A contact force in a quartic potential

(a) A particle on the line has H = −d²/dx² − (1/2)δ(x) + V with V = x⁴ (ħ²/2m = 1). Enclose its lowest energy E₀.
(b) As in (a), with H = −d²/dx² − δ(x) + V.

Bounds are rounded outwards (lower ones down, upper ones up). Gaps and percentages come from the rounded numbers as printed.

(a) The ground state is even, so work on x > 0. The energy is ∫(ψ′² + Vψ²) − (1/4)ψ(0)². Completing the square with any W gives ∫((ψ′ + Wψ)² + Uψ²), with U = V + W′ − W², plus a boundary term. The boundary term is (W(0) − 1/4)ψ(0)², so W(0) = 1/4 gives E₀ ≥ inf U.

For W = 1/4, U = x⁴ − 1/16, and
  U + 1/16 = x⁴ ≥ 0
so E₀ ≥ −1/16 > −0.063.

With W = 1/4 + ax, inf U is largest near a = 0.765. For W = 1/4 + 2x/3, U = x⁴ + 2/3 − (4x²/9 + x/3 + 1/16), and
  U − 11/30 = x⁴ − 4x²/9 − x/3 + 19/80 = (x² − 1/3)² + (2/9)(x − 3/4)² + 1/720 ≥ 0
so E₀ ≥ 11/30 > 0.366.

With W = 1/4 + ax + bx², inf U is largest near a = 0.690 and b = 0.447. For W = 1/4 + 17x/25 + 12x²/25, U = x⁴ + 24x/25 + 17/25 − (144x⁴/625 + 408x³/625 + 439x²/625 + 17x/50 + 1/16), and
  U − 247/400 = (481/625)x²(x − 1)² + (554/625)x(x − 230/277)² + 123x/13850 ≥ 0
so E₀ ≥ 247/400 > 0.617.

Upper bound. In this form of the energy a trial state needs no condition at 0. Take ψ = (1 + 2x)φ with φ = e^(−2x), so that ψ′/φ = −4x. Averaging over the normalized φ², ⟨xⁿ⁺¹⟩/⟨xⁿ⟩ = (n + 1)/4, so ⟨x⟩ = 1/4, ⟨x²⟩ = 1/8, ⟨x⁴⟩ = 3/32, ⟨x⁵⟩ = 15/128 and ⟨x⁶⟩ = 45/256. Then
  norm = ⟨4x² + 4x + 1⟩ = 1/2 + 1 + 1 = 5/2
  kinetic = ⟨16x²⟩ = 2
  potential = ⟨4x⁶ + 4x⁵ + x⁴⟩ = 45/64 + 15/32 + 3/32 = 81/64
Also ψ(0)²/∫φ² = 4, so E₀ ≤ (2 + 81/64 − 1)/(5/2) = 29/32 < 0.907.

Take ψ = (1 + 5x/2 + 11x²/2)φ with φ = e^(−3x), so that ψ′/φ = −33x²/2 + 7x/2 − 1/2. Averaging over the normalized φ², ⟨xⁿ⁺¹⟩/⟨xⁿ⟩ = (n + 1)/6, so ⟨x⟩ = 1/6, ⟨x²⟩ = 1/18, ⟨x³⟩ = 1/36, ⟨x⁴⟩ = 1/54, ⟨x⁵⟩ = 5/324, ⟨x⁶⟩ = 5/324, ⟨x⁷⟩ = 35/1944 and ⟨x⁸⟩ = 35/1458. Then
  norm = ⟨121x⁴/4 + 55x³/2 + 69x²/4 + 5x + 1⟩ = 121/216 + 55/72 + 23/24 + 5/6 + 1 = 889/216
  kinetic = ⟨1089x⁴/4 − 231x³/2 + 115x²/4 − 7x/2 + 1/4⟩ = 121/24 − 77/24 + 115/72 − 7/12 + 1/4 = 223/72
  potential = ⟨121x⁸/4 + 55x⁷/2 + 69x⁶/4 + 5x⁵ + x⁴⟩ = 4235/5832 + 1925/3888 + 115/432 + 25/324 + 1/54 = 9233/5832
Also ψ(0)²/∫φ² = 6, so E₀ ≤ (223/72 + 9233/5832 − 3/2)/(889/216) = 18548/24003 < 0.773.

So 0.617 ≤ E₀ ≤ 0.773, a gap of 20% of the height above the sum of min V and the bare contact level (0.781). Numerically (uncertified) E₀ ≈ 0.7182. On the same scale the lower bounds −0.063, 0.366 and 0.617 miss it by 100%, 45% and 13%, and the upper bounds 0.907 and 0.773 by 24% and 7.0%.

(b) The energy is ∫(ψ′² + Vψ²) − (1/2)ψ(0)². The boundary term is (W(0) − 1/2)ψ(0)², so W(0) = 1/2 gives E₀ ≥ inf U.

For W = 1/2, U = x⁴ − 1/4, and
  U + 1/4 = x⁴ ≥ 0
so E₀ ≥ −1/4 = −0.25.

With W = 1/2 + ax, inf U is largest near a = 0.538. For W = 1/2 + x/2, U = x⁴ + 1/2 − (x²/4 + x/2 + 1/4), and
  U + 1/30 = x⁴ − x²/4 − x/2 + 17/60 = x(x − 1/2)²(x + 1) + (1/2)(x − 3/4)² + 1/480 ≥ 0
so E₀ ≥ −1/30 > −0.034.

With W = 1/2 + ax + bx², inf U is largest near a = 0.485 and b = 0.494. For W = 1/2 + 19x/40 + 21x²/40, U = x⁴ + 21x/20 + 19/40 − (441x⁴/1600 + 399x³/800 + 1201x²/1600 + 19x/40 + 1/4), and
  U − 9/40 = x(x − 1)²(1159x/1600 + 3/64) + (289/320)x(x − 13/17)² ≥ 0
so E₀ ≥ 9/40 = 0.225.

Upper bound. Take ψ = (1 + 5x/2)φ with φ = e^(−5x/2), so that ψ′/φ = −25x/4. Averaging over the normalized φ², ⟨xⁿ⁺¹⟩/⟨xⁿ⟩ = (n + 1)/5, so ⟨x⟩ = 1/5, ⟨x²⟩ = 2/25, ⟨x⁴⟩ = 24/625, ⟨x⁵⟩ = 24/625 and ⟨x⁶⟩ = 144/3125. Then
  norm = ⟨25x²/4 + 5x + 1⟩ = 1/2 + 1 + 1 = 5/2
  kinetic = ⟨625x²/16⟩ = 25/8
  potential = ⟨25x⁶/4 + 5x⁵ + x⁴⟩ = 36/125 + 24/125 + 24/625 = 324/625
Also ψ(0)²/∫φ² = 5, so E₀ ≤ (25/8 + 324/625 − 5/2)/(5/2) = 5717/12500 < 0.458.

So 0.225 ≤ E₀ ≤ 0.458, a gap of 41% of the height above the sum of min V and the bare contact level (0.564). Numerically (uncertified) E₀ ≈ 0.3143. On the same scale the lower bounds −0.250, −0.034 and 0.225 miss it by 100%, 62% and 16%, and the upper by 25%.